Replacing an exponential by a rational function for a Gaussian well in three dimensions

(a) A particle in three dimensions has H = −∇² + V with V = r²/4 − 150e^(−r²) (ħ²/2m = 1). E₀ is its lowest energy with angular momentum ℓ = 2. Enclose E₀ using only rational arithmetic for the lower bound.
(b) As in (a), with V = 4r² − 150e^(−r²).

Bounds are rounded outwards (lower ones down, upper ones up). Gaps and percentages come from the rounded numbers as printed.

(a) Writing ψ = r²Yf(r), with Y a spherical harmonic, makes f a radial function in 7 dimensions, with ∇²f = f″ + 6f′/r and weight r⁶.

For real W(r), integrating ‖f′ + Wf‖² by parts gives H = A†A + U, with A = d/dr + W and U = V + div W − W², where div W = W′ + 6W/r (it is enough to treat f that vanish near r = 0). As A†A ≥ 0, E₀ ≥ inf U, and a number lies under U if the difference can be written with no negative term. Cutting the series of e^(r²) makes the well deeper, so V may be replaced by a rational function under it.

With V ≥ r²/4 − 150/(1 + r²) and W = 20r/(r² + 2),
  div W − W² = −20(15r² − 14)/(r² + 2)²
  (r² + 1)(r² + 2)²(U + 80) = r⁸/4 + 325r⁶/4 − 48r⁴ + 21r² = (192/7)r²(r² − 7/8)² + r⁸/4 + 1507r⁶/28 ≥ 0
so E₀ ≥ −80.

With V ≥ r²/4 − 150/(1 + r² + r⁴/2) and W = 23r/(r² + 2),
  div W − W² = −46(9r² − 7)/(r² + 2)²
  (r² + 2)²(r⁴ + 2r² + 2)(U + 371/5) = r¹⁰/4 + 757r⁸/10 + 347r⁶/10 + 1184r⁴/5 − 974r²/5 + 188/5 = r²(r² − 2/5)²(r⁴/4 + 759r²/10 + 4769/50) + (7524/25)(r² − 7/20)² + 382r²/625 + 1831/2500 ≥ 0
so E₀ ≥ −371/5 = −74.2.

With V ≥ r²/4 − 150/(1 + r² + r⁴/2 + r⁶/6) and W = 47r/(2(r² + 2)),
  div W − W² = −47(37r² − 28)/(4(r² + 2)²)
  (r² + 2)²(r⁶ + 3r⁴ + 6r² + 6)(U + 295/4) = r¹²/4 + 151r¹⁰/2 + 87r⁸ + 2631r⁶/4 + 588r⁴ − 1377r²/2 + 144 = (r² − 3/8)²[(r² − 4)²(r⁴/4 + 202r²/3 + 64) + 497r⁶/48 + 1156r⁴/3] + 175921r⁸/768 + 54599r⁶/3072 ≥ 0
so E₀ ≥ −295/4 = −73.75.

Upper bound. With the true V, f = e^(−ar²/2) has ⟨H⟩ = 7a/2 + 7/(8a) − 150(a/(a + 1))^(7/2), least near a = 9.87. For a = 10, E₀ ≤ 35 + 7/80 − 150(10/11)^(7/2) < −72.36.

So −73.75 ≤ E₀ ≤ −72.36, a gap of 4.0% of the kinetic energy (34.4). Numerically (uncertified) E₀ ≈ −72.468. On the same scale the lower bounds −80.00, −74.20 and −73.75 miss it by 22%, 5.0% and 3.7%, and the upper by 0.31%.

(b) With V ≥ 4r² − 150/(1 + r²) and W = 21r/(r² + 2),
  div W − W² = −42(8r² − 7)/(r² + 2)²
  (r² + 1)(r² + 2)²(U + 78) = 4r⁸ + 98r⁶ − 64r⁴ − 2r² + 6 = r²(r² − 1/2)²(4r² + 102) + 37(r² − 55/148)² + 527/592 ≥ 0
so E₀ ≥ −78.

With V ≥ 4r² − 150/(1 + r² + r⁴/2) and W = 47r/(2(r² + 2)),
  div W − W² = −47(37r² − 28)/(4(r² + 2)²)
  (r² + 2)²(r⁴ + 2r² + 2)(U + 73) = 4r¹⁰ + 97r⁸ + 237r⁶/4 + 491r⁴/2 − 423r²/2 + 42 = (r² − 3/8)²(4r⁶ + 96r⁴ + 800r²/9 + 896/3) + 4r⁸ + 6019r⁶/144 ≥ 0
so E₀ ≥ −73.

With V ≥ 4r² − 150/(1 + r² + r⁴/2 + r⁶/6) and W = 71r/(3(r² + 2)),
  div W − W² = −994(4r² − 3)/(9(r² + 2)²)
  (r² + 2)²(r⁶ + 3r⁴ + 6r² + 6)(U + 145/2) = 4r¹² + 201r¹⁰/2 + 2767r⁸/18 + 769r⁶ + 2041r⁴/3 − 2060r²/3 + 128 = (r² − 1/3)²(4r⁸ + 619r⁶/6 + 147r⁴ + 732r² + 1152) + 1351r⁸/18 + 6671r⁶/54 ≥ 0
so E₀ ≥ −145/2 = −72.5.

Upper bound. With the true V, f = e^(−ar²/2) has ⟨H⟩ = 7a/2 + 14/a − 150(a/(a + 1))^(7/2), least near a = 10.1. For a = 10, E₀ ≤ 35 + 7/5 − 150(10/11)^(7/2) < −71.05.

So −72.50 ≤ E₀ ≤ −71.05, a gap of 4.1% of the kinetic energy (35.2). Numerically (uncertified) E₀ ≈ −71.144. On the same scale the lower bounds −78.00, −73.00 and −72.50 miss it by 19%, 5.3% and 3.9%, and the upper by 0.27%.